Free energy of a spin-1/2 Heisenberg cluster on an antiprism over a 5-gon

Quantum spins a, b, c, d, e, f, g, h, i, j of size 1/2 have H = ΣJ S·S′ = a·b + a·j + b·c + c·d + d·e + e·f + f·g + g·h + h·i + i·j + 3 (a·c + a·i + b·d + b·j + c·e + d·f + e·g + f·h + g·i + h·j). With ħ and Boltzmann's constant 1, bound F = −T ln Z at T = 3.

Bounds are rounded outwards (lower ones down, upper ones up), and the gaps between them come from the printed numbers.

There are 2¹⁰ = 1024 states. With X = S(S + 1) = 3/4, the means mₙ of Hⁿ over them are m₁ = 0, m₂ = ΣJ²XX′/3 = (10×(3/4)² + 10×9×(3/4)²)/3 = 75/4 and, with ten triangles, m₃ = (2/3)ΣΠ(JX) − ΣJ³XX′/6 = (2/3)(10×81/64) − (315/2)/6 = −285/16. Exact integer traces give the next ones as 29955/32, −160965/64, 9150165/128, −166363365/512.

Adding angular momenta, b·(a + c) ≥ −1, 3 c·(a + e) ≥ −3, 3 i·(a + g) ≥ −3, j·(a + i) ≥ −1, 3 d·(b + f) ≥ −3, 3 j·(b + h) ≥ −3, d·(c + e) ≥ −1, f·(e + g) ≥ −1, 3 e·g ≥ −9/4, 3 f·h ≥ −9/4 and h·(g + i) ≥ −1, so H ≥ −43/2. Parallel spins give the ceiling 10.

Z/1024 is the mean over the spectrum of φ(x) = exp(−(1/3)x), whose derivatives alternate in sign. A Gauss, Radau or Lobatto rule replaces the spectrum by a few weighted nodes with the same first K moments. It fixes none, one or both of those two ends as nodes, and the others are the roots of an orthogonal polynomial. By Hermite's remainder it overestimates Z if it has a node at −43/2, and otherwise underestimates it.
K = 2: Radau gives (75/1924) φ(−43/2) + 0.9610 φ(75/86) ≈ 50.50 + 0.72, so F ≥ −32.603.
   Radau gives (16/19) φ(−15/8) + (3/19) φ(10) ≈ 1.573 + 0.006, so F ≤ −22.164.
K = 3: Lobatto gives 0.01343 φ(−43/2) + 0.8700 φ(−633/628) + 0.1166 φ(10) ≈ 17.40 + 1.22 + 0.004, so F ≥ −29.568.
   Gauss, from the roots of 20x² + 19x − 375, gives 0.4455 φ(−4.831) + 0.5545 φ(3.881) ≈ 2.2295 + 0.1521, so F ≤ −23.397.
K = 4: Radau, from the roots of 135384x² − 79660x − 2356815, gives 0.0029326 φ(−43/2) + 0.5261 φ(−3.888) + 0.4710 φ(4.477) ≈ 3.799 + 1.923 + 0.106, so F ≥ −26.083.
   Radau, from the roots of 5808x² + 24892x − 72573, gives 0.28728 φ(−6.2766) + 0.66474 φ(1.9908) + 0.047979 φ(10) ≈ 2.328 + 0.342 + 0.002, so F ≤ −23.742.
K = 5: Lobatto, from the roots of x² + 2.82312x − 13.9697, gives 0.00103876 φ(−43/2) + 0.355775 φ(−5.4068) + 0.604873 φ(2.5837) + 0.0383131 φ(10) ≈ 1.346 + 2.157 + 0.256 + 0.001, so F ≥ −24.768.
   Gauss, from the roots of x³ + 2.2759x² − 47.763x − 24.860, gives 0.14992 φ(−7.9141) + 0.6067 φ(−0.5108) + 0.2434 φ(6.149) ≈ 2.097 + 0.719 + 0.031, so F ≤ −23.933.
K = 6: Radau, from the roots of x³ + 0.2438882x² − 46.56731x + 10.51343, gives 0.0003093 φ(−43/2) + 0.2019 φ(−7.055) + 0.60117 φ(0.22629) + 0.1966 φ(6.585) ≈ 0.401 + 2.121 + 0.557 + 0.022, so F ≥ −24.190.
   Radau, from the roots of x³ + 7.0152x² − 27.451x − 84.080, gives 0.087249 φ(−9.0246) + 0.49641 φ(−2.2087) + 0.39427 φ(4.2181) + 0.02207 φ(10) ≈ 1.7669 + 1.0365 + 0.0966 + 0.0008, so F ≤ −23.989.

Twenty traces took 0.9 s. Gaps are relative to −T ln 1024 − F, which is 3.22 at the last row's midpoint, and K = 11 is skipped.
K | F ≥ | F ≤ | gap
6 | −24.190 | −23.989 | 6.2%
7 | −24.049 | −24.005 | 1.4%
8 | −24.0195 | −24.0103 | 0.29%
9 | −24.0124 | −24.0110 | 0.043%
10 | −24.01145 | −24.01120 | 0.0078%
12 | −24.0112336 | −24.0112298 | 0.00012%
13 | −24.01123040 | −24.01123009 | 9.6×10⁻⁶%
For the lower bound at K = 6, the bond-by-bond floor −30 gives −24.623, and the floor −12.29 from a certified diagonalization gives −24.037.

The susceptibility has χT = tr M²e^(−H/T)/Z, with M = ΣSᶻ. The same rules bound that trace, on the spectrum weighted by M², and it is divided by the opposite bound on Z. The mean of M² over all states is ΣX/3 = 5/2, that of M²H is (2/9)ΣJXX′ = 5, and higher powers of H give 435/8, 3755/16, 179645/64, 1970265/128. With K = 12:
T | F ≥ | F ≤ | χT ≥ | χT ≤
12 | −83.977 | −83.976 | 2.109 | 2.110
6 | −43.207 | −43.206 | 1.771 | 1.772
3 | −24.012 | −24.011 | 1.249 | 1.250
3/2 | −16.175 | −16.169 | 0.695 | 0.703
3/4 | −15.20 | −13.51 | 0.04 | 11.87